A lower bound from overlapping impurity models for linear [3]phenylene in the Hubbard model

The molecule is C₁₈H₁₀, with the SMILES C1=CC=C2C(=C1)C1=CC3=C4C=CC=CC4=C3C=C21. Its 18 carbons, numbered in that order, have one π orbital each, and the 22 bonds are 1–2–3–4–5–6, 7–8–…–18, 1–6, 4–18, 5–7, 7–18, 9–16 and 10–15. The Hamiltonian is H = −t Σ hᵢⱼ + U Σ nᵢ↑nᵢ↓, where hᵢⱼ = Σσ (c†ᵢσ cⱼσ + h.c.) hops along a bond. Here t = 1 and U = 1.5, so energies are in units of t.

We bound E₀, the lowest energy of this finite lattice model with 18 π electrons, by writing H as small impurity models plus free electrons.

Bounds are rounded outwards (lower ones down, upper ones up, after a tiny safety margin that can shift even round values). Gaps and their percentages come from the printed numbers.

The Hückel levels are ±2.635, ±2.356, ±1.721, ±1.477, ±1.328, ±1.095, ±0.829, ±0.801 and ±0.262, so 18 free electrons close a shell below a gap of 0.524. The best determinant found gives −18.260 and a matrix-product state of bond dimension 320 gives E₀ ≤ −18.927. The difference, 0.667, serves as the correlation energy.

Let P be the spin-summed density matrix of free electrons at a temperature τ. For τ = 0.5, the best of seven tried for single atoms, the chemical potential is 0.00 and the occupations, each rounded from its full value, are 1.99, 1.98, 1.94, 1.90, 1.87, 1.80, 1.68, 1.66, 1.26, 0.74, 0.34, 0.32, 0.20, 0.13, 0.10, 0.06, 0.02 and 0.01. In P, atom i is tied to just one other orbital, its bath fᵢ ∝ Σ Pᵢⱼcⱼ over j ≠ i. Since 1.5n↑n↓ = 0.75(n − 1)² + 0.75(n − 1), we take from H, for each atom, the two-orbital piece 0.75(nᵢ − 1)² − vΣσ(c†ᵢσfᵢσ + h.c.), with fᵢ normalized. What remains has no interaction, and the lowest energies of all the parts add up to a lower bound, although the fᵢ overlap. A piece's lowest energy is 0.375 − √(0.140625 + 4v²). Below, fᵢ is row i of 100P, rounded and without its smallest entries, for the first of the equivalent atoms; v is tuned; and the slack is the piece's mean in the symmetry-averaged trial state less its bound.

atoms | fᵢ ∝ | v | energy ≥ | slack
1, 2, 12, 13 | 58c₆ + 57c₂ − 15c₄ + 4c₁₇ − 3c₇ | 0.45 | −0.6001 | 0.050
3, 6, 11, 14 | 58c₂ + 54c₄ − 16c₆ − 11c₇ − 7c₁₇ + 3c₉ | 0.5 | −0.6931 | 0.042
4, 5, 10, 15 | 54c₃ + 43c₅ + 40c₁₈ − 15c₁ − 12c₈ − 4c₁₆ + 3c₁₀ | 0.44 | −0.5816 | 0.068
7, 9, 16, 18 | 55c₈ + 42c₁₈ + 40c₅ − 11c₃ − 11c₁₆ − 4c₁₀ − 3c₁ + 3c₁₄ | 0.38 | −0.4725 | 0.088
8, 17 | 55c₇ + 55c₉ − 12c₄ − 12c₁₅ − 12c₁₇ − 7c₆ − 7c₁₁ + 4c₂ + 4c₁₃ | 0.58 | −0.8442 | 0.033

The 18 pieces add up to at least −11.0776. H's one-body matrix less theirs has eigenvalues e = ±1.575, ±1.312, ±0.653, ±0.505, ±0.308, ±0.163, ±0.046, ±0.001 and ±0.0003, and the remainder is Σ e(n − 1) over those orbitals. With 18 electrons Σ e(n − 1) is at least −9.127, so E₀ ≥ −9.127 − 11.0776 = −20.2046. The 18 pieces' slacks add up to 1.058, which is 83% of the 1.2776 between this and the upper bound. The pieces take so much hopping that the gap at the Fermi level shrinks from 0.524 to almost nothing in the remainder.

With P unrounded, τ sets how far the baths reach. A piece can also be a bond with its baths (orthogonalized to it and each other), any one-body terms and tuned shares of U. Each bound is found and verified in about 0.08 s for atoms and 0.5 s for bonds, and gaps are shares of the correlation energy.

τ | neighbours' share of Σ Pᵢⱼ², i ≠ j | E₀ ≥ from 18 atoms | gap | E₀ ≥ from 22 bonds | gap
0.1 | 86% | −20.930 | 300% | −19.404 | 72%
0.2 | 88% | −20.500 | 236% | −19.487 | 84%
0.3 | 91% | −20.250 | 198% | −19.529 | 90%
0.5 | 95% | −20.186 | 189% | −19.535 | 91%
0.7 | 97% | −20.392 | 220% | −19.568 | 96%
1 | 99% | −20.702 | 266% | −19.625 | 105%
2 | 99.9% | −21.072 | 322% | −19.715 | 118%

At τ = 0.1, the 34 connected triples with their baths (up to six orbitals, 34 s) give E₀ ≥ −19.113, a gap of 28%. Without baths, the bounds and gaps are −25.011 (912%) for atoms, −23.399 (670%) for bonds, −21.394 (370%) for triples and −20.443 (227%) for connected sets of four. At best, −19.113 ≤ E₀ ≤ −18.927. At other U, the best of those temperatures give:

U | best determinant | E₀ ≤ | τ | E₀ ≥ from atoms | gap | τ | E₀ ≥ from bonds | gap
0.5 | −22.760 | −22.833 | 0.2 | −23.113 | 384% | 0.1 | −22.906 | 100%
1 | −20.510 | −20.805 | 0.3 | −21.548 | 252% | 0.1 | −21.029 | 76%
2 | −16.037 | −17.205 | 0.5 | −18.918 | 147% | 0.7 | −17.983 | 67%
4 | −9.907 | −11.903 | 1 | −14.913 | 151% | 1 | −13.052 | 58%
8 | −5.343 | −6.815 | 2 | −9.833 | 205% | 2 | −7.805 | 67%